Density-matrix bounds for HNCHBr as it twists about C–N, (8e, 7o)

The model geometry is planar Cs, with these bond lengths in Å: C–N 1.25; C–Br 1.93; N–H1 1.02; C–H2 1.09. Angles: Br–C–N 127°, H2–C–N 123°, H1–N–C 115°. Dihedral: Br–C–N–H1 0°. From there the two halves turn rigidly about C–N, until the dihedral H1–N–C–Br is θ = 0°, 30°, 60°, 90°, 120°, 150° and 180°. At each point H is the Coulomb Hamiltonian of 8 electrons in the 7 natural orbitals of a singlet CASSCF/cc-pVDZ solution, with 21 inner orbitals kept full. This finite model is defined by its integrals in double precision, and its lower bounds say nothing about the continuum.

Orbitals at 0° (main atomic weights):
1: σ(C–N); N 2p 40%, N 2s 27%, C 2p 13%
2: σ(C–Br); Br 4p 52%, C 2p 34%
3: σ(C–N); N 2p 70%, C 2p 15%
4: π(C–N); N 2p 56%, C 2p 43%
5: π*(C–N); C 2p 53%, N 2p 44%
6: σ*(C–Br); C 2p 30%, Br 4p 30%, C 2s 20%
7: σ*(C–N); C 2p 42%, N 2p 24%, N 2s 16%

E(θ) is H's lowest singlet eigenvalue, in millihartree (mEh) from −2665.846 hartree. The correlation energy will mean its depth below the restricted Hartree–Fock solution of H that is reached from Φ, the closed-shell determinant of these orbitals with most weight in that state. How do the lower bounds hold up along this path, and do MP2 or coupled cluster fall below them?

Energy bounds are rounded outwards (lower ones down, upper ones up), and MP2, CCSD and CCSD(T) energies towards E. The bounds' gaps, and the percentages that follow, come from the printed numbers.

⟨H⟩ is linear in the one- and two-electron density matrices (the moments), so its minimum under conditions that every state obeys is a lower bound, here certified in interval arithmetic. The minimizing moments are called the optimum. With annihilators a, occupations n = a†a and their total N, ⟨B†B⟩ ≥ 0 for any linear combination B of monomials aa (D), a†a† (Q) or a†a (G). For aaa (T1) or a†aa (T2), the three-electron terms cancel in ⟨B†B + BB†⟩ ≥ 0. The moments are spin-invariant, and obey the sum rules ⟨X(N − 8)⟩ = ⟨XS_z⟩ = 0 for X = 1 or a†a.

Full CI gives the trial state Ψ, which is numerically exact, so the gaps below are the lower bounds' own slack.
θ | natural occupations | weight of Φ | correlation energy | E ≤
0° | 1.99 1.98 1.98 1.93 0.07 0.04 0.02 | 0.94 | 95.1 | −96.642
30° | 1.99 1.98 1.98 1.93 0.07 0.03 0.02 | 0.94 | 96.5 | −84.423
60° | 1.99 1.98 1.97 1.93 0.07 0.03 0.02 | 0.94 | 100 | −53.293
90° | 1.99 1.98 1.97 1.93 0.07 0.04 0.02 | 0.94 | 103 | −27.999
120° | 1.99 1.98 1.98 1.93 0.07 0.03 0.02 | 0.94 | 97.8 | −45.837
150° | 1.99 1.98 1.97 1.93 0.07 0.04 0.02 | 0.94 | 93.7 | −75.320
180° | 1.99 1.98 1.97 1.93 0.07 0.04 0.02 | 0.94 | 92.6 | −87.120

Lower bounds, with each gap as a share of the correlation energy:
θ | DQ | DQG | DQG+T1 | DQG+T1+T2
0° | −500 (424%) | −103.55 (7.3%) | −99.64 (3.2%) | −96.947 (0.32%)
30° | −499 (430%) | −91.59 (7.4%) | −87.64 (3.3%) | −84.739 (0.33%)
60° | −491 (438%) | −60.44 (7.1%) | −56.86 (3.6%) | −53.632 (0.34%)
90° | −485 (444%) | −35.05 (6.8%) | −31.60 (3.5%) | −28.381 (0.37%)
120° | −471 (435%) | −52.80 (7.1%) | −49.18 (3.4%) | −46.156 (0.33%)
150° | −458 (408%) | −81.85 (7.0%) | −77.87 (2.7%) | −75.597 (0.30%)
180° | −461 (404%) | −93.41 (6.8%) | −89.51 (2.6%) | −87.390 (0.29%)
mean seconds | 0.2 | 0.5 | 0.9 | 7.8

Next is the DQG optimum, uncertified. An eigenvalue is the least value of a condition's mean square over B with coefficients of norm 1 (– if above −10⁻⁵).
θ | DQG gap | largest difference from Ψ's occupations | T1 eigenvalue | T2 eigenvalue | gap closed by T1
0° | 6.908 | 0.014 | −0.0053 | −0.0098 | 57%
30° | 7.167 | 0.015 | −0.0057 | −0.011 | 55%
60° | 7.147 | 0.015 | −0.0048 | −0.0079 | 50%
90° | 7.051 | 0.015 | −0.0048 | −0.0077 | 49%
120° | 6.963 | 0.016 | −0.0044 | −0.0081 | 52%
150° | 6.53 | 0.014 | −0.0053 | −0.0085 | 61%
180° | 6.29 | 0.013 | −0.0050 | −0.0075 | 62%

At 0°, Ψ has the leading weights |2222000⟩ 0.940, |2220200⟩ 0.024, |2211110⟩ 0.0075 (digits are occupations of that point's natural orbitals, in order). The DQG optimum violates T1, for example on orbitals 1 [σ(C–N)], 2 [σ(C–Br)], 3 [σ(C–N)] and 6 [σ*(C–Br)]. Take B₁ = a₆↑a₂↑a₁↑ and B₂ = a₆↑a₃↑a₂↑ (braces are anticommutators).
rounded mean of | Ψ | DQG
{B₁†, B₁} = n₁↑n₂↑n₆↑ + (1−n₁↑)(1−n₂↑)(1−n₆↑) = 1 − n₁↑ − n₂↑ − n₆↑ + n₁↑n₂↑ + n₁↑n₆↑ + n₂↑n₆↑ | 0.0073 | 0.0067
{B₂†, B₂} = n₂↑n₃↑n₆↑ + (1−n₂↑)(1−n₃↑)(1−n₆↑) | 0.0025 | −0.0002
{B₁†, B₂} = −[n₂↑n₆↑ − (1−n₂↑)(1−n₆↑)]a†₁↑a₃↑ = (1 − n₂↑ − n₆↑)a†₁↑a₃↑ | −0.0025 | −0.0023
The last column's −0.0002 for B₂ is already impossible, and the cross term makes it worse. For B = B₁ + 2B₂, ⟨B†B + BB†⟩ = 0.0067 − 4×0.0002 − 4×0.0023 = −0.0033, against 0.0073 in Ψ. Alone, this 2×2 block gives E ≥ −103.49, closing 0.9% of the gap.

That optimum also violates T2, for example on orbitals 2 [σ(C–Br)], 3 [σ(C–N)], 4 [π(C–N)], 5 [π*(C–N)] and 6 [σ*(C–Br)]. Take B₁ = a†₅↓a₃↑a₂↑ and B₂ = a†₄↓a₆↑a₂↑.
rounded mean of | Ψ | DQG
{B₁†, B₁} = n₂↑n₃↑(1−n₅↓) + (1−n₂↑)(1−n₃↑)n₅↓ = n₅↓ + n₂↑n₃↑ − n₂↑n₅↓ − n₃↑n₅↓ | 0.9499 | 0.9472
{B₂†, B₂} = n₂↑(1−n₄↓)n₆↑ + (1−n₂↑)n₄↓(1−n₆↑) | 0.0044 | 0.0024
{B₁†, B₂} = [n₂↑ + (1−n₂↑)]a†₃↑a†₄↓a₆↑a₅↓ = a†₃↑a†₄↓a₆↑a₅↓ | 0.0492 | 0.0538
In the last column the cross term's size exceeds the Cauchy–Schwarz limit √(0.9472×0.0024) = 0.0477. For B = B₁ − 14B₂, ⟨B†B + BB†⟩ = 0.9472 + 196×0.0024 − 28×0.0538 = −0.0888, against 0.4347 in Ψ. Alone, this 2×2 block gains next to nothing.

At 30°, where the DQG gap is largest in mEh, Ψ has the leading weights |2222000⟩ 0.940, |2220200⟩ 0.024, |2211110⟩ 0.0091. The DQG optimum violates T1, for example on orbitals 1 [σ(C–N, C–Br)], 2 [σ(C–Br)], 3 [σ(C–N)] and 6 [σ*(C–Br)]. Take B₁ = a₆↑a₃↑a₁↑ and B₂ = a₆↑a₃↑a₂↑.
rounded mean of | Ψ | DQG
{B₁†, B₁} = n₁↑n₃↑n₆↑ + (1−n₁↑)(1−n₃↑)(1−n₆↑) = 1 − n₁↑ − n₃↑ − n₆↑ + n₁↑n₃↑ + n₁↑n₆↑ + n₃↑n₆↑ | 0.0055 | 0.0036
{B₂†, B₂} = n₂↑n₃↑n₆↑ + (1−n₂↑)(1−n₃↑)(1−n₆↑) | 0.0035 | 0.0001
{B₁†, B₂} = [n₃↑n₆↑ − (1−n₃↑)(1−n₆↑)]a†₁↑a₂↑ = −(1 − n₃↑ − n₆↑)a†₁↑a₂↑ | 0.0026 | 0.0017
In the last column the cross term's size exceeds the Cauchy–Schwarz limit √(0.0036×0.0001) = 0.0006. For B = B₁ − 2B₂, ⟨B†B + BB†⟩ = 0.0036 + 4×0.0001 − 4×0.0017 = −0.0028, against 0.0091 in Ψ. Alone, this 2×2 block gives E ≥ −91.56, closing 0.4% of the gap.

That optimum also violates T2, for example on orbitals 2 [σ(C–Br)], 3 [σ(C–N)], 4 [π(C–N)] and 6 [σ*(C–Br)]. Take B₁ = a†₃↓a₆↑a₄↑, B₂ = a†₄↓a₆↑a₂↑ and B₃ = a†₄↓a₆↑a₃↑.
rounded mean of | Ψ | DQG
{B₁†, B₁} = (1−n₃↓)n₄↑n₆↑ + n₃↓(1−n₄↑)(1−n₆↑) = n₃↓ − n₃↓n₄↑ − n₃↓n₆↑ + n₄↑n₆↑ | 0.0312 | 0.0371
{B₂†, B₂} = n₂↑(1−n₄↓)n₆↑ + (1−n₂↑)n₄↓(1−n₆↑) | 0.0056 | 0.0042
{B₃†, B₃} = n₃↑(1−n₄↓)n₆↑ + (1−n₃↑)n₄↓(1−n₆↑) | 0.0030 | 0.0014
{B₁†, B₂} = −[n₆↑ + (1−n₆↑)]a†₄↑a†₄↓a₃↓a₂↑ = −a†₄↑a†₄↓a₃↓a₂↑ | −0.0014 | −0.0033
{B₁†, B₃} = −[n₆↑ + (1−n₆↑)]a†₄↑a†₄↓a₃↓a₃↑ = −a†₄↑a†₄↓a₃↓a₃↑ | −0.0045 | −0.0049
{B₂†, B₃} = [(1−n₄↓)n₆↑ − n₄↓(1−n₆↑)]a†₂↑a₃↑ = −(n₄↓ − n₆↑)a†₂↑a₃↑ | −0.0022 | −0.0028
For B = B₁ + 2B₂ + 4B₃, the last column gives ⟨B†B + BB†⟩ = 0.0371 + 4×0.0042 + 16×0.0014 − 4×0.0033 − 8×0.0049 − 16×0.0028 = −0.0209, against 0.0248 in Ψ. Alone, this 3×3 block gives E ≥ −91.56, closing 0.4% of the gap.

At 90°, Ψ has the leading weights |2222000⟩ 0.941, |2220200⟩ 0.022, |2211110⟩ 0.012. The DQG optimum violates T1, for example on orbitals 1 [σ(C–Br)], 3 [π(C–N)] and 6 [σ*(C–Br)]. Take B₁ = a₆↑a₁↓a₁↑ and B₂ = a₆↑a₃↓a₃↑.
rounded mean of | Ψ | DQG
{B₁†, B₁} = n₁↑n₁↓n₆↑ + (1−n₁↑)(1−n₁↓)(1−n₆↑) = 1 − n₁↑ − n₁↓ − n₆↑ + n₁↑n₁↓ + n₁↑n₆↑ + n₁↓n₆↑ | 0.0151 | 0.0128
{B₂†, B₂} = n₃↑n₃↓n₆↑ + (1−n₃↑)(1−n₃↓)(1−n₆↑) | 0.0033 | 0.0002
{B₁†, B₂} = [n₆↑ + (1−n₆↑)]a†₁↑a†₁↓a₃↓a₃↑ = a†₁↑a†₁↓a₃↓a₃↑ | 0.0037 | 0.0050
In the last column the cross term's size exceeds the Cauchy–Schwarz limit √(0.0128×0.0002) = 0.0016. For B = B₁ − 2B₂, ⟨B†B + BB†⟩ = 0.0128 + 4×0.0002 − 4×0.0050 = −0.0064, against 0.0135 in Ψ. Alone, this 2×2 block, the better of two tried, gives E ≥ −34.99, closing 0.9% of the gap.

MP2, CCSD (iterated from the CISD amplitudes) and CCSD(T) are floating-point values for the same H, on the restricted Hartree–Fock solution that Φ relaxes to.
θ | HOMO–LUMO gap (hartree) | MP2 | CCSD | CCSD(T)
0° | 0.72 | −81.3 | −95.35 | −96.21
30° | 0.68 | −70.2 | −83.00 | −83.97
60° | 0.63 | −42.8 | −51.69 | −52.75
90° | 0.61 | −19.8 | −26.00 | −27.43
120° | 0.63 | −34.8 | −44.40 | −45.34
150° | 0.67 | −58.0 | −74.32 | −74.91
180° | 0.72 | −69.7 | −86.24 | −86.73
All the values shown lie above the upper bounds, and so above E.

One point's lower bound and another's upper bound enclose E(90°) − E(0°), which the trial energies put at 68.643.
conditions | at least | at most | width over that
DQG | −35.05 − (−96.642) = 61.592 | −27.999 − (−103.55) = 75.551 | 20%
DQG+T1 | −31.60 − (−96.642) = 65.042 | −27.999 − (−99.64) = 71.641 | 9.6%
DQG+T1+T2 | −28.381 − (−96.642) = 68.261 | −27.999 − (−96.947) = 68.948 | 1.0%
DQG proves that 0° is the lowest of these points in this orbital space, whereas DQ cannot rule out 30°, 60°, 90°, 120°, 150° or 180°.